Weighted clusters for the spin-1 bilinear-biquadratic model on the hyperoctagon lattice, b = −0.5

Spins 1 sit on the infinite hyperoctagon lattice (the cubic three-coordinated net (10,3)-a). Its 3D cell has four sites (A1 to A4), and A3(0,1,0) is A3 shifted by (0,1,0) cells. Each cell's six bonds are equivalent, with J = 1: A1–A2, A1–A3(0,1,0), A1–A4(0,0,−1), A2–A3, A2–A4, A3–A4(1,0,0).
H = Σ J [Sᵢ·Sⱼ + b (Sᵢ·Sⱼ)²] counts each bond once, with b = −0.5 and ħ = 1. Bound the ground-state energy per site, e.

Bounds are rounded outwards (lower ones down, upper ones up). Gaps and percentages come from the printed numbers.

Let c be the mean of ⟨S·S⟩ over the bonds and q that of ⟨(S·S)²⟩ over the bonds. Then e = 1.5 c − 0.75 q. One bond has S·S = −2, −1, 1 at total spin 0, 1, 2, with levels −4, −1.5, 0.5. Term by term, e ≥ −(3/2) × 4 = −6.0000.

Any state bounds e from above. These repeat a unit along the given cell vectors, perhaps with commuting or disjoint gates on top, so that interval arithmetic can evaluate them on the infinite lattice.
optimized unit | repeated by | e ≤
eight unentangled spins | (1,1,0) (1,0,1) (0,1,1) | −3 + 10⁻⁶
one 10-site and one 6-site cluster | (2,2,0) (1,0,1) (0,1,1) | −3.3428
one 10-site and one 6-site cluster joined by two 3-site and five 2-site gates | (2,2,0) (1,0,1) (0,1,1) | −3.5024

For Anderson's cluster bound, spread one cell's total couplings, 6 for c and −3 for q, over the matching terms in a cluster, to make an operator W. Averaged over its symmetry copies, ⟨W⟩ = 4e in the ground state, so e ≥ λ/4 for its lowest eigenvalue λ. The weights can be tuned, and other terms added with weights that cancel over equivalent places, since neither changes that average. These are six of 16 clusters tried with tuned weights, each the best trade-off of bound and simplicity in its size range, except V, picked as a weaker contrast:
I, A1 with its three neighbours: A1, A2, A3(0,1,0), A4(0,0,−1)
II, A1 with two of its three neighbours and two further sites: A1, A3(0,1,0), A4(0,0,−1), A2(0,1,0), A2(0,0,−1)
III, A1 with two of its three neighbours and four further sites: A1, A3(0,1,0), A4(0,0,−1), A2(0,1,0), A2(0,0,−1), A3(−1,0,−1), A4(1,1,0)
IV, A1 with its three neighbours and four further sites: A1, A2, A3(0,1,0), A4(0,0,−1), A2(0,1,0), A2(0,0,−1), A3(−1,0,−1), A4(1,1,0)
V, a bond with its four neighbours and two further sites: A1, A2, A3, A4, A3(0,1,0), A4(0,0,−1), A3(−1,0,−1), A4(1,1,0)
VI, A1 with its three neighbours and six further sites: A1, A2, A3(0,1,0), A4(0,0,−1), A3, A4, A2(0,1,0), A2(0,0,−1), A3(−1,0,−1), A4(1,1,0)

The table has certified lower bounds on e, with the number of free weights in brackets. The gap is from a row's best bound to the best trial state's energy, relative to 2.5024, that state's depth below the infinite-temperature energy −1.
cluster | sites | bonds | equal weights | tuned weights | added pair terms | added four-site terms | gap | seconds
I | 4 | 3 | −3.8616 | none free | none free | none free | 14% | <0.1
II | 5 | 4 | −4.2308 | −4.1358 (2) | −4.1357 (4) | none free | 25% | 0.2
III | 7 | 6 | −3.8144 | −3.7889 (4) | −3.6829 (10) | −3.6829 (12) | 7.2% | 0.5
IV | 8 | 7 | −3.8796 | −3.7449 (6) | −3.6492 (18) | −3.6423 (46) | 5.6% | 3
V | 8 | 7 | −3.9940 | −3.7716 (6) | −3.7127 (18) | −3.7061 (46) | 8.1% | 6
VI | 10 | 9 | −3.7835 | −3.6844 (2) | −3.6398 (6) | not run | 5.5% | 26
On VI, tuned weights close 35% of the gap from −3.7835 and added pair terms 16%. The 4 sites of I beat the 5 of II by 0.2741.

Number the sites of VI from 1 to 10. Each row's terms share its weight evenly.
for | terms | equal weight | mean in a ground state of that W | tuned weight
c | 1–2, 1–3, 1–4 | 2 | −1.050 | 4
c | 2–5, 2–6, 3–7, 3–10, 4–8, 4–9 | 4 | −1.383 | 2
q | 1–2, 1–3, 1–4 | −1 | 2.179 | −1.5
q | 2–5, 2–6, 3–7, 3–10, 4–8, 4–9 | −2 | 2.660 | −1.5
Equal weights let c be −1.383 on 2–5 but −1.050 on the equivalent 1–2. Tuning gives these two terms the weights 0.33 and 1.3, and both means become −1.245 in a mixture of the tuned W's lowest states. For total Sᶻ = 2, 3, 4, 5, 6, W's lowest levels are −14.7377, −14.7377, −14.7377, −13.1389, −11.6420, and no other sector goes below the least of them. With these rounded weights, interval Cholesky factorization proves W ≥ −14.7377, so e ≥ −3.6845. The table's −3.6844 comes from a separate certificate, with the weights tuned to seven decimals.

That optimum still tells apart operators that the lattice makes equivalent. Added terms equalize the set below, the best of up to four tried, using two of the four further free weights.
added terms | mean beforehand | weight
S·S on 1–5, 1–6, 1–7, 1–8, 1–9, 1–10 | 0.825 | −0.6
S·S on 2–3, 2–4, 3–4 | 0.833 | −0.85
S·S on 5–6, 7–10, 8–9 | 0.977 | 1.45
The four earlier weights are now 2.74, 3.26, −1.71, −1.29. With this rounding, W ≥ −14.5618, so e ≥ −3.6405, a gain of 0.044. The table's −3.6398 comes from a separate certificate, with all six free weights tuned to seven decimals.

The best lower bound is the table's entry for VI with added pair terms, whose certificate isn't printed. So −3.6398 ≤ e ≤ −3.5024, which is 0.5024 to 0.6398 below the unentangled state's −3. Diagonalizing 8 sites with periods (1,1,0) (1,0,1) (0,1,1) gives an uncertified −3.7554, which the lower bound rules out for the infinite lattice.
uncertified mean | optimum of cluster VI | best trial state | difference × coefficient in e
c | −1.2292 | −1.1793 | 0.0749
q | 2.3946 | 2.3113 | 0.0625
The last column adds up to 0.1374, which is cluster VI's gap.

Retuning cluster IV, without added terms, at other values of b gives these bounds, beside its uncertified means:
b | e ≥ | c | q
−1.1 | −5.9896 | −1.22 | 2.52
−0.9 | −5.2355 | −1.24 | 2.51
−0.7 | −4.4867 | −1.25 | 2.49
−0.3 | −3.0124 | −1.28 | 2.42
−0.1 | −2.2927 | −1.29 | 2.37
0.3 | −0.9199 | −1.27 | 2.18
Used as a trial state at another b, the original ground state has energy e + (1.5 q)(b + 0.5), which can't be below that row's bound. Since e ≤ −3.5024, b = 0.3 gives q ≥ (−0.9199 + 3.5024)/1.2 ≥ 2.152 and b = −1.1 gives q ≤ (−5.9896 + 3.5024)/(−0.9) ≤ 2.764.